Klein–Gordon levels of a spinless particle in a Woods–Saxon well, from both sides

In the continuum in three dimensions (ħ = c = 1, unit mass), (E − V)²ψ = (1 − ∇²)ψ with V = −0.8/(1 + e^(r − 10)). Bound the lowest positive E for ℓ = 0, ℓ = 1 and ℓ = 2. Errors are relative to the binding energy 1 − E.

Bounds are rounded outwards (lower ones down, upper ones up). Errors come from the printed numbers.

In each sector, and for any φ(r), completing a square gives 1 − ∇² ≥ M = 1 + φ′ + (2ℓ + 2)φ/r − φ². A solution needs (E − V)² ≥ M somewhere, and V ≤ 0, so E ≥ inf L with L = V + √M. From above, a trial energy E < 1 is at or above the level once ⟨(E − V)²⟩ ≥ 1 + ⟨p²⟩ in some state, so any reduced radial function u gives E ≤ ⟨V⟩ + √(1 + ⟨p²⟩ − ⟨V²⟩ + ⟨V⟩²). From a simple start, and with coefficients from convex optimization, each step adds the term that does best and can be rounded and proved in interval arithmetic, with near ties going to the shorter formula. A few of the others, picked by rank, are compared with it, using unrounded and uncertified optima. The tables give L at a few radii, the lower bound's error, and the time to round and prove it. Errors are measured from the middle of a validated node count's interval.

Take ℓ = 0.
1. With φ = 0.2, M = 0.4/r + 0.96 and L ≥ 0.224, tightest at r ≈ 5.3.
2. Adding r/√(400 + r²) removes 51% of the error. That gain would be 94% as large with r e^(−0.5r) and 27% with 1/(2 + r). The constant drops out. With φ = 0.9r/√(400 + r²), M = 1 + 2.7/√(400 + r²) − 0.81r²/(400 + r²) − 0.9r²/(400 + r²)^(3/2) and L ≥ 0.243, tightest at r ≈ 5.7.
A node count gives 0.26117 < E < 0.26118.
step | L(1) | L(2.7) | L(4.6) | L(6.5) | L(9) | error | time
1 | 0.366 | 0.253 | 0.227 | 0.234 | 0.417 | 5.0% | 40 ms
2 | 0.264 | 0.258 | 0.247 | 0.247 | 0.405 | 2.5% | 90 ms
u = r e^(−0.35r) has ⟨p²⟩ = 49/400 = 0.1225, ⟨V⟩ ≈ −0.7642 and ⟨V²⟩ ≈ 0.5974, so the root is about 1.0531 and E ≤ 0.289 (3.8%). u = r e^(−0.0318r²) has ⟨p²⟩ ≈ 0.09540, ⟨V⟩ ≈ −0.78194 and ⟨V²⟩ ≈ 0.61445, so the root is about 1.04517 and E ≤ 0.2633 (0.29%).

Take ℓ = 1.
1. With φ = 0.3, M = 1.2/r + 0.91 and L ≥ 0.267, tightest at r ≈ 6.1.
2. Adding r e^(−0.5r) removes 45% of the error. That gain would be 95% as large with r/(400 + r²). With φ = 0.5 − 0.54r e^(−0.5r), M = 2/r + 0.75 − 2.7e^(−0.5r) + 0.81r e^(−0.5r) − 0.2916r²e^(−r) and L ≥ 0.29, tightest at r ≈ 6.6.
3. Adding r e^(−0.2r) removes 33% of the error. That gain would be 87% as large with r/(25 + r²). With φ = 0.95 − 0.6r e^(−0.5r) − 0.23r e^(−0.2r), M = 3.8/r + 0.0975 − 1.15e^(−0.2r) + 0.483r e^(−0.2r) − 0.0529r²e^(−0.4r) − 3e^(−0.5r) + 1.44r e^(−0.5r) − 0.276r²e^(−0.7r) − 0.36r²e^(−r) and L ≥ 0.299, tightest at r ≈ 6.7.
A node count gives 0.31761 < E < 0.31762.
step | L(2) | L(3.9) | L(5.6) | L(7.2) | L(9) | error | time
1 | 0.429 | 0.305 | 0.270 | 0.283 | 0.437 | 7.4% | 40 ms
2 | 0.293 | 0.315 | 0.298 | 0.296 | 0.425 | 4.0% | 80 ms
3 | 0.326 | 0.309 | 0.306 | 0.303 | 0.414 | 2.7% | 0.2 s
u = r² e^(−0.47r) has ⟨p²⟩ = 0.2209, ⟨V⟩ ≈ −0.7459 and ⟨V²⟩ ≈ 0.5746, so the root is about 1.0967 and E ≤ 0.351 (4.9%). u = r² e^(−0.0375r²) has ⟨p²⟩ ≈ 0.18750, ⟨V⟩ ≈ −0.76687 and ⟨V²⟩ ≈ 0.59358, so the root is about 1.08720 and E ≤ 0.3204 (0.41%).

Take ℓ = 2.
1. With φ = 0.4, M = 2.4/r + 0.84 and L ≥ 0.322, tightest at r ≈ 6.6.
2. Adding r e^(−0.5r) removes 43% of the error. That gain would be 99.7% as large with r/(400 + r²). With φ = 0.6 − 0.66r e^(−0.5r), M = 3.6/r + 0.64 − 4.62e^(−0.5r) + 1.122r e^(−0.5r) − 0.4356r²e^(−r) and L ≥ 0.348, tightest at r ≈ 6.9.
3. Adding e^(−0.5r) removes 34% of the error. That gain would be 98% as large with r e^(−r). With φ = 0.84 − 2r e^(−0.5r) + 3.9e^(−0.5r), M = 5.04/r + 0.2944 + 23.4e^(−0.5r)/r − 22.502e^(−0.5r) + 4.36r e^(−0.5r) − 15.21e^(−r) + 15.6r e^(−r) − 4r²e^(−r) and L ≥ 0.36, tightest at r ≈ 3.6 and 7.3.
A node count gives 0.38280 < E < 0.38281.
step | L(3) | L(4.7) | L(6.2) | L(7.7) | L(10) | error | time
1 | 0.481 | 0.366 | 0.325 | 0.346 | 0.639 | 9.9% | 40 ms
2 | 0.369 | 0.379 | 0.354 | 0.360 | 0.621 | 5.6% | 80 ms
3 | 0.381 | 0.376 | 0.373 | 0.363 | 0.572 | 3.7% | 0.1 s
u = r³ e^(−0.57r) has ⟨p²⟩ = 0.3249, ⟨V⟩ ≈ −0.7213 and ⟨V²⟩ ≈ 0.5451, so the root is about 1.1402 and E ≤ 0.419 (5.9%). u = r³ e^(−0.0426r²) has ⟨p²⟩ ≈ 0.29820, ⟨V⟩ ≈ −0.74992 and ⟨V²⟩ ≈ 0.57063, so the root is about 1.13576 and E ≤ 0.3859 (0.50%).

Without the node counts, the best bounds above put the steps from one of these levels to the next between 0.035 and 0.078, and between 0.039 and 0.087.